Superlattice of three kinds of layer, with ε₁, ε₂, ε₃, ε₄, ε₅ and ε₆

An infinite stack has layers of kinds A, B and C. A bracket is 1 if the layers that end at i match it, forwards or backwards, and 0 otherwise, where a dot matches any layer. The energy is the sum over i of w = ε₁[C] + ε₂[AB] + ε₃[AC] + ε₄[BC] + ε₅[BAC] + ε₆[C.C]. Bound the least energy per layer, E₀, over all sequences, for (ε₁, ε₂, ε₃, ε₄, ε₅, ε₆) = (−2, 1, 1, 1, −2, 2), (−2, −1, 2, −1, 2, 1) and (8, 9, −7, −3, 1, 7).

A sequence is a walk v → v′ on 9 states, the last two symbols, and w(x) is the cost of appending x. For any function u, u(v′) − u(v) telescopes, so E₀ ≥ min [w + u(v′) − u(v)] over all steps. Any cycle's mean cost is an upper bound, and the best u reaches the minimum mean cycle.

For (−2, 1, 1, 1, −2, 2), no step is cheaper than appending C to BA, so E₀ ≥ −2 + 1 − 2 = −3. Let fₖ(v) = min [w + fₖ₋₁(v′)], with f₀ = 0, be the least cost of k steps from v.

v | w(A) | w(B) | w(C) | f₁ | f₂ | f₃ | f₄
AA | 0 | 1 | −1 | −1 | −3 | −3 | −3
AB | 1 | 0 | −1 | −1 | −3 | −4 | −4
AC | 1 | 1 | −2 | −2 | −2 | −2 | −3
BA | 0 | 1 | −3 | −3 | −5 | −5 | −5
BB | 1 | 0 | −1 | −1 | −3 | −4 | −4
BC | 1 | 1 | −2 | −2 | −2 | −2 | −3
CA | 0 | −1 | 1 | −1 | −2 | −4 | −5
CB | 1 | 0 | 1 | 0 | −2 | −4 | −4
CC | 1 | 1 | 0 | 0 | 0 | −1 | −3

Cutting the walk into free pieces of k steps gives E₀ ≥ min fₖ/k = −3, −5/2, −5/3, −5/4. Karp's algorithm finds the cycle (ABACC), which gives E₀ ≤ −4/5, leaving gaps of 122%, 94%, 48%, 25%. Gaps are relative to the full range of the energy per layer, from the minimum to the maximum mean cycle, 9/5. Take u = min [fₖ + (4/5)k] over k = 0 to 4. Then no excess Δ = w + u(v′) − u(v) + 4/5 is negative:

v | u | Δ(A) | Δ(B) | Δ(C)
AA | −7/5 | 4/5 | 8/5 | 0
AB | −8/5 | 0 | 4/5 | 1/5
AC | −6/5 | 6/5 | 7/5 | 0
BA | −17/5 | 14/5 | 18/5 | 0
BB | −8/5 | 0 | 4/5 | 1/5
BC | −6/5 | 6/5 | 7/5 | 0
CA | −9/5 | 6/5 | 0 | 12/5
CB | −8/5 | 0 | 4/5 | 11/5
CC | 0 | 0 | 1/5 | 4/5

Δ vanishes along CC → CA → AB → BA → AC → CC, which repeats (ABACC), so E₀ = (2ε₁ + 2ε₂ + 2ε₃ + 2ε₅)/5 = −4/5. No other cycle ties. A cheapest fault, …(ABACC) ABCC (ABACC)…, pays 1/5 on AB → BC. Now vary ε₃ alone. As E₀ is concave, certificates at the crossings and limits (not shown) prove the whole table.

a ground state | E₀ | range
(AC) | ε₃ | ε₃ ≤ −2
(ABACC) | (2ε₃ − 6)/5 | −2 ≤ ε₃ ≤ 4/3
(ABCC) | (ε₃ − 4)/4 | 4/3 ≤ ε₃ ≤ 2
(BBCC) | −1/2 | ε₃ ≥ 2

For (−2, −1, 2, −1, 2, 1), no step is cheaper than appending C to AB, so E₀ ≥ −2 − 1 = −3.

v | w(A) | w(B) | w(C) | f₁ | f₂ | f₃ | f₄
AA | 0 | −1 | 0 | −1 | −4 | −6 | −7
AB | −1 | 0 | −3 | −3 | −5 | −6 | −8
AC | 2 | −1 | −2 | −2 | −3 | −5 | −7
BA | 0 | −1 | 2 | −1 | −4 | −6 | −7
BB | −1 | 0 | −3 | −3 | −5 | −6 | −8
BC | 2 | −1 | −2 | −2 | −3 | −5 | −7
CA | 0 | 1 | 1 | 0 | −2 | −4 | −6
CB | −1 | 0 | −2 | −2 | −4 | −5 | −7
CC | 2 | −1 | −1 | −1 | −3 | −5 | −6

So E₀ ≥ min fₖ/k = −3, −5/2, −2, −2. Karp's algorithm finds the cycle (BCC), which gives E₀ ≤ −5/3, leaving gaps of 42%, 26%, 11%, 11%. Gaps are relative to the full range, 19/6. Take u = min [fₖ + (5/3)k] over k = 0 to 4. Then no excess Δ = w + u(v′) − u(v) + 5/3 is negative:

v | u | Δ(A) | Δ(B) | Δ(C)
AA | −1 | 5/3 | 0 | 7/3
AB | −5/3 | 4/3 | 5/3 | 0
AC | −1/3 | 4 | 1/3 | 0
BA | −1 | 5/3 | 0 | 13/3
BB | −5/3 | 4/3 | 5/3 | 0
BC | −1/3 | 4 | 1/3 | 0
CA | 0 | 2/3 | 1 | 7/3
CB | −2/3 | 1/3 | 2/3 | 0
CC | 0 | 11/3 | 0 | 2/3

Δ vanishes along CC → CB → BC → CC, which repeats (BCC), so E₀ = (2ε₁ + 2ε₄ + ε₆)/3 = −5/3. No other cycle ties. A cheapest fault, …(BCC) BABCC (BCC)…, pays 1/3 on CB → BA. Now vary ε₆ alone.

a ground state | E₀ | range
(C) | ε₆ − 2 | ε₆ ≤ 0
(BCC) | (ε₆ − 6)/3 | 0 ≤ ε₆ ≤ 6/5
(ABCCB) | −8/5 | ε₆ ≥ 6/5

For (8, 9, −7, −3, 1, 7), no step is cheaper than appending A to AC, so E₀ ≥ −7.

v | w(A) | w(B) | w(C) | f₁ | f₂ | f₃ | f₄
AA | 0 | 9 | 1 | 0 | −6 | −6 | −6
AB | 9 | 0 | 5 | 0 | −2 | −2 | −2
AC | −7 | −3 | 8 | −7 | −7 | −7 | −13
BA | 0 | 9 | 2 | 0 | −5 | −6 | −6
BB | 9 | 0 | 5 | 0 | −2 | −2 | −2
BC | −7 | −3 | 8 | −7 | −7 | −7 | −13
CA | 0 | 10 | 8 | 0 | 0 | −6 | −6
CB | 9 | 0 | 12 | 0 | 0 | −2 | −2
CC | −7 | −3 | 15 | −7 | −7 | −7 | −13

So E₀ ≥ min fₖ/k = −7, −7/2, −7/3, −13/4. Karp's algorithm finds the cycle (AAC), which gives E₀ ≤ −2, leaving gaps of 29%, 8.8%, 2.0%, 7.4%. Gaps are relative to the full range, 17. Take u = min [fₖ + 2k] over k = 0 to 4. Then no excess Δ = w + u(v′) − u(v) + 2 is negative:

v | u | Δ(A) | Δ(B) | Δ(C)
AA | −2 | 2 | 13 | 0
AB | 0 | 10 | 2 | 2
AC | −5 | 0 | 4 | 10
BA | −1 | 1 | 12 | 0
BB | 0 | 10 | 2 | 2
BC | −5 | 0 | 4 | 10
CA | 0 | 0 | 12 | 5
CB | 0 | 10 | 2 | 9
CC | −5 | 0 | 4 | 17

Δ vanishes along AC → CA → AA → AC, which repeats (AAC), so E₀ = (ε₁ + 2ε₃)/3 = −2. No other cycle ties. A cheapest fault, …(AAC) AAAC (AAC)…, pays 2 on AA → AA. Now vary ε₃ alone.

a ground state | E₀ | range
(AC) | (15 + 2ε₃)/2 | ε₃ ≤ −29/2
(AAC) | (8 + 2ε₃)/3 | −29/2 ≤ ε₃ ≤ −4
(A) | 0 | ε₃ ≥ −4